How densely can fermions fill a Landau level with some angular momenta forbidden?

Fermions with three flavours occupy one Landau level of the infinite plane, with magnetic length 1, and m is a pair's relative angular momentum. We bound the greatest filling ν, in particles per flux quantum, at which (a) no pair has m = 1; (b) no pair has m = 0, 1 or 3; (c) no pair has m = 0, 1, 2 or 4.

Ceilings on ν are rounded up, and ratios come from the printed numbers.

The guiding centres Rⱼ have a structure factor s = ⟨|Σⱼ exp(ik·Rⱼ)|²⟩/N ≥ 0, averaged over angles and without the mean density's peak. Write x = k² and [f] = ∫s f exp(−x/2) dx. A particle has on average aₘ = 2ν − 2(−1)ᵐ + [Lₘ] ≥ 0 partners of relative angular momentum m, with Laguerre's Lₘ(x). Swapping a pair's flavours gives −(−1)ᵐ, so the SU(3) generators' structure factor, also nonnegative, has moments [Lₘ]′ = 16/3 − (4/3)aₘ for even m and −16/3 + (2/3)aₘ for odd m. A nonnegative function has a nonnegative moment, and adding amplitudes until only ν is left caps ν. Interval arithmetic proves each inequality for all x ≥ 0.

(a) a₁ = 0. Halperin's state, with powers 3 (like) and 2 (unlike), reaches ν = 3/7.
W = (47/75)L₀ + 0.25L₁ + (2/15)L₂ = 1.01 − (31/60)x + (2/15)x²/2 ≥ 0
Y = 0.47L₀ + 0.18L₁ + 0.1L₂ = 0.75 − 0.38x + 0.1x²/2 ≥ 0

x | 0.5 | 1 | 2 | 4 | 7 | 10 | 15
W | 0.768 | 0.560 | 0.243 | 0.010 | 0.660 | 2.510 | 8.260
Y | 0.573 | 0.420 | 0.190 | 0.030 | 0.540 | 1.950 | 6.300

So 0 ≤ [W] + [Y]′ = 3.1 − 2.02ν, and ν ≤ 1.5347.

(b) a₀ = a₁ = a₃ = 0. Halperin's state, with powers 5 (like) and 4 (unlike), reaches ν = 3/13.
W = 0.86L₀ + 0.15L₁ − 0.02L₃ = 0.99 − 0.09x − 0.06x²/2 + 0.02x³/6 ≥ 0

x | 0.5 | 1 | 2.3 | 4 | 7.4 | 10 | 15
W | 0.938 | 0.873 | 0.665 | 0.363 | 0.032 | 0.423 | 4.140

So 0 ≤ [W] = 1.46 − 1.98ν, and ν ≤ 0.7374.

(c) a₀ = a₁ = a₂ = a₄ = 0. Laughlin's Π(zᵢ − zⱼ)³, in one flavour, reaches ν = 1/3.
W = (779/1500)L₀ + (749/3000)L₁ + (101/600)L₂ + 0.063L₄ = 3001/3000 − (503/600)x + (1639/3000)x²/2 − 0.252x³/6 + 0.063x⁴/24 ≥ 0
Y = 0.001L₀ − 0.001L₁ + 0.001L₂ = 0.001 − 0.001x + 0.001x²/2 ≥ 0

x | 0.5 | 1 | 2 | 4 | 6 | 10 | 15
W | 0.644 | 0.396 | 0.122 | 0.002 | 0.134 | 4.184 | 41.03
Y | 0.001 | 0.001 | 0.001 | 0.005 | 0.013 | 0.041 | 0.099

So 0 ≤ [W] + [Y]′ = 1.018 − (3001/1500)ν, and ν ≤ 0.5089.

Optimized ceilings on ν follow, first from the pair constraints up to a given m, and last with one group of them left out.

Constraints | (a) | (b) | (c) | Time
m ≤ 1 | 3.0001 | – | – | <0.01 s
m ≤ 3 | 1.5001 | 0.7288 | – | 0.03 s
m ≤ 4 | – | – | 0.5001 | 0.03 s
m ≤ 5 | 1.4192 | 0.6961 | 0.5001 | 0.03 s
m ≤ 7 | 1.3883 | 0.6948 | 0.4785 | 0.05 s
m ≤ 11 | 1.3858 | 0.6735 | 0.4771 | 0.08 s
m ≤ 15 | 1.3852 | 0.6659 | 0.4771 | 0.1 s
m ≤ 19 | 1.3840 | 0.6646 | 0.4771 | 0.1 s
m ≤ 18 without aₘ ≥ 0 | 1.3906 | 0.7058 | 0.5001 | –
m ≤ 19 without the flavour channel | none found | 0.6922 | 0.4771 | –

So the greatest filling lies (a) between 3/7 and 1.3840, a ratio of 3.23; (b) between 3/13 and 0.6646, a ratio of 2.88; (c) between 1/3 and 0.4771, a ratio of 1.43. With pair constraints alone, the relaxations' optima begin with these uncertified amplitudes, where 0 means under 0.0005:

m | 0 | 1 | 2 | 3 | 4 | 5 | 6 | 7 | 8 | 9
(a) aₘ | 2.70 | 0 | 0.92 | 8.00 | 3.62 | 4.88 | 0 | 0 | 1.48 | 0
(b) aₘ | 0 | 0 | 4.91 | 0 | 0 | 2.57 | 0 | 1.26 | 0 | 5.58
(c) aₘ | 0 | 0 | 0 | 4.66 | 0 | 1.36 | 0 | 0 | 0 | 1.81